A particle in a convex hexagon

The vertices are A(0, 0), B(3, 0), C(9, 1), D(9, 2), E(4, 3) and F(1, 2). Bound the lowest eigenvalue λ of the continuum −∇² with hard walls.

Bounds are rounded outwards (lower ones down, upper ones up), and mean energies are rounded up. Gaps and errors come from the printed bounds.

Each side has a linear function d that vanishes on it, and a point's distance from it is d/|∇d|.

side | function | length | value at (7/2, 3/2) | length/distance
AB | d₁ = y | 3 | 3/2 | 2
BC | d₂ = 6y + 3 − x | √37 | 17/2 | 74/17
CD | d₃ = 9 − x | 1 | 11/2 | 2/11
DE | d₄ = 19 − x − 5y | √26 | 8 | 13/4
EF | d₅ = x + 5 − 3y | √10 | 4 | 5/2
FA | d₆ = 2x − y | √5 | 11/2 | 10/11

The area is S = 18, the perimeter P = 20.580, and the last column adds up to Q = 13.194. As 8d₂ + 3d₄ + 11d₅ = 136, the inradius is R ≤ 136/(8√37 + 3√26 + 11√10) ≤ 1.378. With j = 2.4048255… the first zero of J₀, the classical inequalities for convex regions give:

name | inequality | bound
Hersch | λ ≥ (π/2R)² | 1.299
Makai | λ ≥ (πP/4S)² | 0.8063
Faber–Krahn | λ ≥ πj²/S | 1.009
Pólya–Szegő | λ ≤ j²Q/2S | 2.120
Pólya | λ ≤ (πP/2S)² | 3.226

Next, |∇ψ|² = (1/5)(∂xψ − 2∂yψ)² + (1/5)(2∂xψ + ∂yψ)². The longest chords in these directions are (17/13)×(1, −2) (between E and (69/13, 5/13)) and (19/7)×(2, 1) (between A and (38/7, 19/7)). On a chord t×v, the squared derivative along v costs at least π²/t², so λ ≥ π²(169/1445 + 49/1805) ≥ 1.422.

Barta's bound is the infimum of −∇²φ/φ for a positive φ. With φ = d₁^0.1 d₂^0.9 d₃^0.8 d₄^0.4 d₅^0.6 d₆^0.5 that ratio is

0.09/d₁² + 3.33/d₂² + 0.16/d₃² + 6.24/d₄² + 2.4/d₅² + 1.25/d₆² − 1.08/(d₁d₂) + 0.4/(d₁d₄) + 0.36/(d₁d₅) + 0.1/(d₁d₆) − 1.44/(d₂d₃) + 20.88/(d₂d₄) + 20.52/(d₂d₅) + 7.2/(d₂d₆) − 0.64/(d₃d₄) + 0.96/(d₃d₅) + 1.6/(d₃d₆) − 6.72/(d₄d₅) − 1.2/(d₄d₆) − 3/(d₅d₆).

Exact Bernstein coefficients on 23 triangles show it to be at least 1.11. At (4, 1.7), where d = (1.7, 9.2, 5, 6.5, 3.9, 6.3), it is 1.122. This bound is below Hersch's.

Crouzeix–Raviart elements prove λ₂ ≥ 2.66, so Temple's bound is mean − variance/(2.66 − mean). The trial states are d₁d₂d₃d₄d₅d₆ times a polynomial. The mean energy and variance below belong to the polynomial that is best for Temple, and Rayleigh's upper bound has its own.

degree | terms | mean | variance | Temple | Rayleigh | gap/Rayleigh | time
0 | 1 | 1.994 | 2.84 | no bound | 1.994 | – | 8 ms
1 | 3 | 1.985 | 2.81 | no bound | 1.934 | – | 9 ms
2 | 6 | 1.924 | 1.97 | no bound | 1.828 | – | 10 ms
4 | 15 | 2.015 | 1.239 | 0.094 | 1.790 | 95% | 20 ms
6 | 28 | 2.101 | 0.796 | 0.677 | 1.780 | 62% | 30 ms
8 | 45 | 2.1366 | 0.5996 | 0.991 | 1.7751 | 44% | 50 ms

Lehmann–Goerisch with 976 quintic finite-element functions gives 1.771067 ≤ λ ≤ 1.771070. Measured from the latter, Temple's error at degree 8 is about 190 times Rayleigh's. At B, with 170.5°, ψ grows as r^1.06, but these polynomials as r².